Two-sided bounds on the π ionization energies of benzo[c]thiophene

Benzo[c]thiophene, C₈H₆S, has the SMILES c1ccc2cscc2c1, whose order numbers its heavy atoms. It is held planar, with these (y, z) in Å and their images under y → −y: C1 (0.72, −1.86), C3 (−1.43, −0.69), C4 (−0.73, 0.56), C5 (−1.23, 1.85), S6 (0, 2.99). Hydrogens lie on the outer bisectors, with C–H = 1.09 Å. Ĥ is the Coulomb Hamiltonian of 8 of its 10 valence π electrons (62 electrons in all are frozen) in 8 orbitals: π₂² π₃² π₄² π₅² of Hartree–Fock (RHF) in 6-31G, and the 4 virtual π combinations closest to the STO-3G space. Its rounded integrals define a finite-basis problem, not the continuum one. Energies are in eV, with totals counted from E(RHF) = −703.758 Eh. The Fock levels are π₂ −12.51 (27% on S6), π₃ −10.58 (18% each on C3 and C9), π₄ −8.97 (34% on S6), π₅ −7.42 (24% each on C5 and C7), π₆ 3.86 (19% each on C5 and C7), π₇ 7.39 (23% each on C1 and C2), π₈ 7.85 (19% each on C3 and C9) and π₉ 12.63 (19% each on C4 and C8). Percentages are uncertified weights of orbitals on atoms and, below, of vectors in excitations i → a of the RHF determinant (only the largest are listed).

ψ is the lowest of 900 ¹A₁ states (in C₂v). Bound the vertical ionization energies I₁ ≤ I₂ ≤ …, counted within each symmetry, to ²A₂ and ²B₁ states of C₈H₆S⁺ in the same orbitals, with trial spaces of up to n + 1 holes and n particles (1h, 2h1p, …) and sharp floors under higher levels. Bounds are rounded outwards. Widths are taken from the printed bounds; other table entries, intermediate steps and diagnostics use unrounded values.

As exceptions, the intervals for I + ε and comparisons between bounds come from the printed numbers. In the tables, the Ritz value θ₁ is an upper bound, and so is rounded up.

A converged Temple bound fixes ψ's energy at −2.1511. Counted from there, Ritz values θ_j are upper bounds on I_j. Let W be the Gram matrix of their residuals, with W₁₁ = σ₁². Let β_m be level m + 1, rounded down after an untimed diagonalization and proved by a Cholesky factorization, so that I_(m+1) ≥ β_m. If θ_m < β_m, the eigenvalues of the m×m matrix θ_j δ_jk − W_jk/√((β_m − θ_j)(β_m − θ_k)) are lower bounds on I₁ to I_m (Lehmann; Temple for m = 1).

²A₂ has 1176 states, beginning with 89% π₅ hole, 83% π₃ hole, 69% π₄ π₅ → π₆ and 39% π₅² → π₇, and β₁ = 10.31, β₂ = 13.53 and β₃ = 14.42. The bare π₅ hole has θ = 7.415 + 2.151, and 22% of its variance is from 2h1p terms; its largest part is 6.9% π₃ π₄ π₅ → π₇ π₈. At 3h2p, θ₁ = 7.767, θ₂ = 10.472, W₁₁ = 3.765, W₂₂ = 5.067 and |W₁₂| = 0.1515. Temple gives I₁ ≥ 7.767 − 3.765/(10.31 − 7.767) ≈ 6.28. For m = 2 the diagonal is 7.767 − 3.765/5.763 = 7.11 and 10.472 − 5.067/3.058 = 8.82, and the coupling 0.1515/√(5.763×3.058) = 0.0361, so I₁ ≥ 7.11 and I₂ ≥ 8.81.
space | size | ms | θ₁ | σ₁ | I₁ ≥ (m = 1) | I₁ ≥ (m = 2) | I₁ ≥ (m = 3) | I₂ without β₁
1h | 2 | 3 | 9.57 | 6.16 | −41.47 | −38.36 | – | [−0.01, 12.74]
2h1p | 34 | 3 | 8.93 | 5.32 | −11.47 | −5.84 | – | [2.81, 11.81]
3h2p | 206 | 4 | 7.77 | 1.94 | 6.28 | 7.11 | −206 | [8.81, 10.48]
4h3p | 588 | 26 | 7.70 | 1.26 | 7.08 | 7.42 | 7.44 | [9.78, 10.37]
5h4p | 970 | 110 | 7.662 | 0.267 | 7.634 | 7.648 | 7.650 | [10.290, 10.314]
6h5p | 1142 | 170 | 7.6601 | 0.127 | 7.6539 | 7.6573 | 7.6576 | [10.3064, 10.3122]
At 6h5p, m = 3 is 2.5 times as tight as Temple. At 3h2p, m = 3 is 140 times looser than Temple.

²B₁ has 1176 states, beginning with 87% π₄ hole, 53% π₂ hole, 47% π₅² → π₆ and 49% π₅² → π₈, and β₁ = 11.43, β₂ = 12.56 and β₃ = 14.29. The bare π₄ hole has θ = 8.966 + 2.151, and 18% of its variance is from 2h1p terms; its largest part is 12% π₃ π₄ π₅ → π₆ π₈. At 3h2p, Temple gives I₁ ≥ 9.020 − 2.237²/(11.43 − 9.020) ≈ 6.94.
space | size | ms | θ₁ | σ₁ | I₁ ≥ (m = 1) | I₁ ≥ (m = 2) | I₁ ≥ (m = 3) | I₂ without β₁
1h | 2 | 3 | 11.12 | 6.45 | −122 | – | – | ≤ 14.66
2h1p | 34 | 3 | 10.49 | 5.70 | −24.02 | – | −112 | [−10.48, 13.02]
3h2p | 206 | 4 | 9.02 | 2.24 | 6.94 | 1.58 | −0.29 | [8.06, 11.75]
4h3p | 588 | 26 | 8.95 | 1.63 | 7.87 | 8.04 | 8.42 | [10.55, 11.50]
5h4p | 970 | 110 | 8.878 | 0.342 | 8.831 | 8.845 | 8.856 | [11.362, 11.435]
6h5p | 1142 | 180 | 8.8764 | 0.193 | 8.8617 | 8.8661 | 8.8694 | [11.417, 11.431]
At 5h4p, m = 3 is 2.1 times as tight as Temple. At 3h2p, m = 3 is 4.5 times looser than Temple.

The best bounds, including those from β, compare with Koopmans' theorem (ε is the Fock level, as rounded) as follows, for the distinct tabulated levels enclosed to within 2 eV:
state | largest part | I | width/I | Koopmans' −ε | I + ε
1 ²A₂ | 89% π₅ hole | [7.6576, 7.6601] | 0.033% | 7.42 | [0.2376, 0.2401]
1 ²B₁ | 87% π₄ hole | [8.8694, 8.8764] | 0.079% | 8.97 | [−0.1006, −0.0936]
2 ²A₂ | 83% π₃ hole | [10.31, 10.3122] | 0.021% | 10.58 | [−0.2700, −0.2678]
2 ²B₁ | 53% π₂ hole | [11.43, 11.431] | 0.0087% | 12.51 | [−1.080, −1.079]